Ternary alloy on the triangular lattice: how to share the energy among clusters

The infinite triangular lattice consists of the integer points (x, y), with metric R² = x² + xy + y². Each site holds an atom X, Y or Z. An X or Y has the energy −μ, and a pair of them has V, labelled by its symmetry class and species. Z has no energy.

class | R² | example | pairs per site
1 | 1 | (0,0) to (1,0) | 3
2 | 3 | (0,0) to (1,1) | 3

Bound the ground-state energy per site, E₀, for (V₁_XX, V₁_YY, V₁_XY, V₂_XX, V₂_YY, V₂_XY, μ_X, μ_Y) = (6, 5, 2, 3, 2, −1, 18, 14), (10, 7, 6, 2, −2, 3, 36, 26) and (5, 3, 1, 1, 2, 1, 10, 16).

With θ and P the fractions of sites and of ordered pairs that hold those species, the energy per site is E = 3V₁_XX P₁_XX + 3V₁_YY P₁_YY + 6V₁_XY P₁_XY + 3V₂_XX P₂_XX + 3V₂_YY P₂_YY + 6V₂_XY P₂_XY − μ_X θ_X − μ_Y θ_Y. If a cluster's energy ε averages to E over its symmetry images, then E₀ ≥ min ε. Equal shares divide each coefficient by the number of such terms in the cluster. Optimized shares, from a linear program, move weight between terms that are congruent under the lattice's symmetries. Consistent marginals also allow differences of congruent products that are not in H, which average to zero too. Every bound is checked exactly on all states. The clusters need not be nested, and a site's letter also stands for its value.

sites | cluster | terms in θ_X, θ_Y, P₁_XX, P₁_YY, P₁_XY, P₂_XX, P₂_YY, P₂_XY | states up to symmetry
4 | a (0,0), b (1,0), c (0,1), d (1,1) | 4, 4, 5, 5, 10, 1, 1, 2 | 36
6 | a (1,0), b (2,0), c (0,1), d (2,1), e (0,2), f (1,2) | 6, 6, 6, 6, 12, 6, 6, 12 | 92
7 | a (1,0), b (2,0), c (0,1), d (1,1), e (2,1), f (0,2), g (1,2) | 7, 7, 12, 12, 24, 6, 6, 12 | 276

The 4-site cluster can be checked by hand. The table below lists its states up to symmetry, with their sums of the terms in θ_X, θ_Y, P₁_XX, P₁_YY, P₁_XY, P₂_XX, P₂_YY, P₂_XY, and their energies.
For (6, 5, 2, 3, 2, −1, 18, 14), equal shares for (θ_X, θ_Y, P₁_XX, P₁_YY, P₁_XY, P₂_XX, P₂_YY, P₂_XY) are (−9/2, −7/2, 18/5, 3, 6/5, 9, 6, −3), which gives ε₁ ≥ −11. Consistent marginals, whose longer fractions are not listed, reach −107/12.
For (10, 7, 6, 2, −2, 3, 36, 26), equal shares are (−9, −13/2, 6, 21/5, 18/5, 6, −6, 9), which gives ε₂ ≥ −104/5. Adding −(3/5)(aˣ + dˣ) + (3/5)(bˣ + cˣ) + (13/6)(aʸ + dʸ) − (13/6)(bʸ + cʸ) + (3/5)(aʸbˣ + aʸcˣ + bˣdʸ + cˣdʸ) − (6/5)(bʸcˣ + bˣcʸ) + (2/15)(aʸbʸ + aʸcʸ + bʸdʸ + cʸdʸ) − (8/15)bʸcʸ − (7/10)(aʸbʸcˣ + aʸbˣcʸ + bʸcˣdʸ + bˣcʸdʸ) + (7/5)(aˣbʸcʸ + bʸcʸdˣ) (aˣ is 1 if a holds X, and otherwise 0), which averages to 0, gives ε₂′ ≥ −44/3.
For (5, 3, 1, 1, 2, 1, 10, 16), equal shares are (−5/2, −4, 3, 9/5, 3/5, 3, 6, 3), which gives ε₃ ≥ −15/2. Adding −(31/18)(aˣ + dˣ) + (31/18)(bˣ + cˣ) − (8/9)(aʸ + dʸ) + (8/9)(bʸ + cʸ) − (47/45)(aʸbˣ + aʸcˣ + bˣdʸ + cˣdʸ) + (28/45)(aˣbʸ + aˣcʸ + bʸdˣ + cʸdˣ) + (38/45)(bʸcˣ + bˣcʸ) + (4/45)(aʸbʸ + aʸcʸ + bʸdʸ + cʸdʸ) − (16/45)bʸcʸ − (2/9)(aʸbʸcˣ + aʸbˣcʸ + bʸcˣdʸ + bˣcʸdʸ) + (4/9)(aˣbʸcʸ + bʸcʸdˣ), which averages to 0, gives ε₃′ ≥ −55/9.

abcd | sums of its terms | 10ε₁ | 10ε₂ | 30ε₂′ | 10ε₃ | 9ε₃′
ZZZZ | 0, 0, 0, 0, 0, 0, 0, 0 | 0 | 0 | 0 | 0 | 0
ZZZX | 1, 0, 0, 0, 0, 0, 0, 0 | −45 | −90 | −288 | −25 | −38
ZZZY | 0, 1, 0, 0, 0, 0, 0, 0 | −35 | −65 | −130 | −40 | −44
ZZXZ | 1, 0, 0, 0, 0, 0, 0, 0 | −45 | −90 | −252 | −25 | −7
ZZXX | 2, 0, 1, 0, 0, 0, 0, 0 | −54 | −120 | −360 | −20 | −18
ZZXY | 1, 1, 0, 0, 1, 0, 0, 0 | −68 | −119 | −256 | −59 | −55
ZZYZ | 0, 1, 0, 0, 0, 0, 0, 0 | −35 | −65 | −260 | −40 | −28
ZZYX | 1, 1, 0, 0, 1, 0, 0, 0 | −68 | −119 | −440 | −59 | −55
ZZYY | 0, 2, 0, 1, 0, 0, 0, 0 | −40 | −88 | −260 | −62 | −55
ZXXZ | 2, 0, 1, 0, 0, 0, 0, 0 | −54 | −120 | −324 | −20 | 13
ZXXX | 3, 0, 3, 0, 0, 0, 0, 0 | −27 | −90 | −252 | 15 | 29
ZXXY | 2, 1, 1, 0, 2, 0, 0, 0 | −65 | −113 | −202 | −48 | −39
ZXYZ | 1, 1, 0, 0, 1, 0, 0, 0 | −68 | −119 | −440 | −59 | −22
ZXYX | 2, 1, 1, 0, 2, 0, 0, 0 | −65 | −113 | −440 | −48 | −22
ZXYY | 1, 2, 0, 1, 2, 0, 0, 0 | −61 | −106 | −335 | −75 | −55
ZYYZ | 0, 2, 0, 1, 0, 0, 0, 0 | −40 | −88 | −410 | −62 | −43
ZYYX | 1, 2, 0, 1, 2, 0, 0, 0 | −61 | −106 | −440 | −75 | −55
ZYYY | 0, 3, 0, 3, 0, 0, 0, 0 | −15 | −69 | −280 | −66 | −53
XZZX | 2, 0, 0, 0, 0, 1, 0, 0 | 0 | −120 | −396 | −20 | −49
XZZY | 1, 1, 0, 0, 0, 0, 0, 1 | −110 | −65 | −148 | −35 | −55
XZXX | 3, 0, 2, 0, 0, 1, 0, 0 | 27 | −90 | −288 | 15 | −2
XZXY | 2, 1, 1, 0, 1, 0, 0, 1 | −107 | −59 | −94 | −24 | −39
XZYX | 2, 1, 0, 0, 2, 1, 0, 0 | −11 | −113 | −440 | −48 | −55
XZYY | 1, 2, 0, 1, 1, 0, 0, 1 | −103 | −52 | −170 | −51 | −55
XXXX | 4, 0, 5, 0, 0, 1, 0, 0 | 90 | 0 | 0 | 80 | 72
XXXY | 3, 1, 3, 0, 2, 0, 0, 1 | −68 | 7 | 140 | 17 | 4
XXYX | 3, 1, 2, 0, 3, 1, 0, 0 | 28 | −47 | −260 | −7 | 5
XXYY | 2, 2, 1, 1, 3, 0, 0, 1 | −88 | −10 | −65 | −34 | −28
XYYX | 2, 2, 0, 1, 4, 1, 0, 0 | 8 | −64 | −290 | −58 | −40
XYYY | 1, 3, 0, 3, 2, 0, 0, 1 | −66 | 3 | −40 | −49 | −38
YZZY | 0, 2, 0, 0, 0, 0, 1, 0 | −10 | −190 | −440 | −20 | −34
YZXY | 1, 2, 0, 0, 2, 0, 1, 0 | −31 | −208 | −440 | −33 | −49
YZYY | 0, 3, 0, 2, 0, 0, 1, 0 | 15 | −171 | −440 | −24 | −28
YXXY | 2, 2, 1, 0, 4, 0, 1, 0 | −16 | −166 | −260 | −16 | −37
YXYY | 1, 3, 0, 2, 3, 0, 1, 0 | 6 | −153 | −410 | −31 | −34
YYYY | 0, 4, 0, 5, 0, 0, 1, 0 | 70 | −110 | −330 | −10 | −9

For (6, 5, 2, 3, 2, −1, 18, 14), take species Y at (0,0); species X at (1,0); otherwise species Z, with periods (2,0), (0,2) (4-site 2×2 cell). Its moments (θ_X, θ_Y, P₁_XX, P₁_YY, P₁_XY, P₂_XX, P₂_YY, P₂_XY) are (1/4, 1/4, 0, 0, 1/12, 0, 0, 1/12), so E₀ ≤ −15/2. The table gives a lowest state of each cluster under equal shares, and its lower bounds. Gaps, in brackets, are relative to the ordering energy (a uniformly random configuration’s energy minus this one’s), −14/3 + 15/2 = 17/6. An entry “same” repeats the bound to its left.

sites | lowest state | equal | optimized | marginals
4 | XZZY | −11 (124%) | −9 (53%) | −107/12 (50%)
6 | ZXYYXZ | −29/3 (76%) | same | same
7 | ZXYZYXZ | −64/7 (58%) | −15/2 | same

So E₀ = −15/2. On 4 sites equal shares pick XZZY, which, averaged over the cluster's symmetries, gives ⟨bʸ⟩ = 0 but ⟨aʸ⟩ = 1/2, although these are congruent. On 4 sites optimized shares still allow ZXXY (1/13), ZXYZ (3/13), ZYYX (1/13), XZXY (4/13) and XZYY (4/13), which give ⟨aˣbʸcʸ⟩ = 1/26 but ⟨aʸbʸcˣ⟩ = 0.

For (10, 7, 6, 2, −2, 3, 36, 26), take species Y where x − y ≡ 0 mod 3; species X for 2; otherwise species Z (3-site √3×√3 cell). Its moments are (1/3, 1/3, 0, 0, 1/6, 1/3, 1/3, 0), so E₀ ≤ −44/3. Gaps, in brackets, are relative to the ordering energy, −9 + 44/3 = 17/3.

sites | lowest state | equal | optimized | marginals
4 | YZXY | −104/5 (108%) | −280/19 (1.2%) | −44/3
6 | ZYYZZY | −16 (24%) | same | same
7 | YYYZYYY | −249/14 (55%) | −44/3 | same

So E₀ = −44/3.

For (5, 3, 1, 1, 2, 1, 10, 16), take species X at (0,0); species Z at (1,1); otherwise species Y, with periods (2,0), (0,2) (4-site 2×2 cell). Its moments are (1/4, 1/2, 0, 1/6, 1/6, 0, 1/6, 1/6), so E₀ ≤ −6. Gaps, in brackets, are relative to the ordering energy, −11/3 + 6 = 7/3.

sites | lowest state | equal | optimized | marginals
4 | ZXYY | −15/2 (64%) | −43/7 (6.1%) | −55/9 (4.8%)
6 | ZXYYXZ | −20/3 (29%) | same | same
7 | ZXYYYXZ | −87/14 (9.2%) | −6 | same

So E₀ = −6. On 4 sites equal shares pick ZXYY, which gives ⟨bˣ⟩ = 1/2 but ⟨aˣ⟩ = 0.

The linear programs for the two largest clusters took 0.05 s on 6 sites and 0.1 s on 7 sites.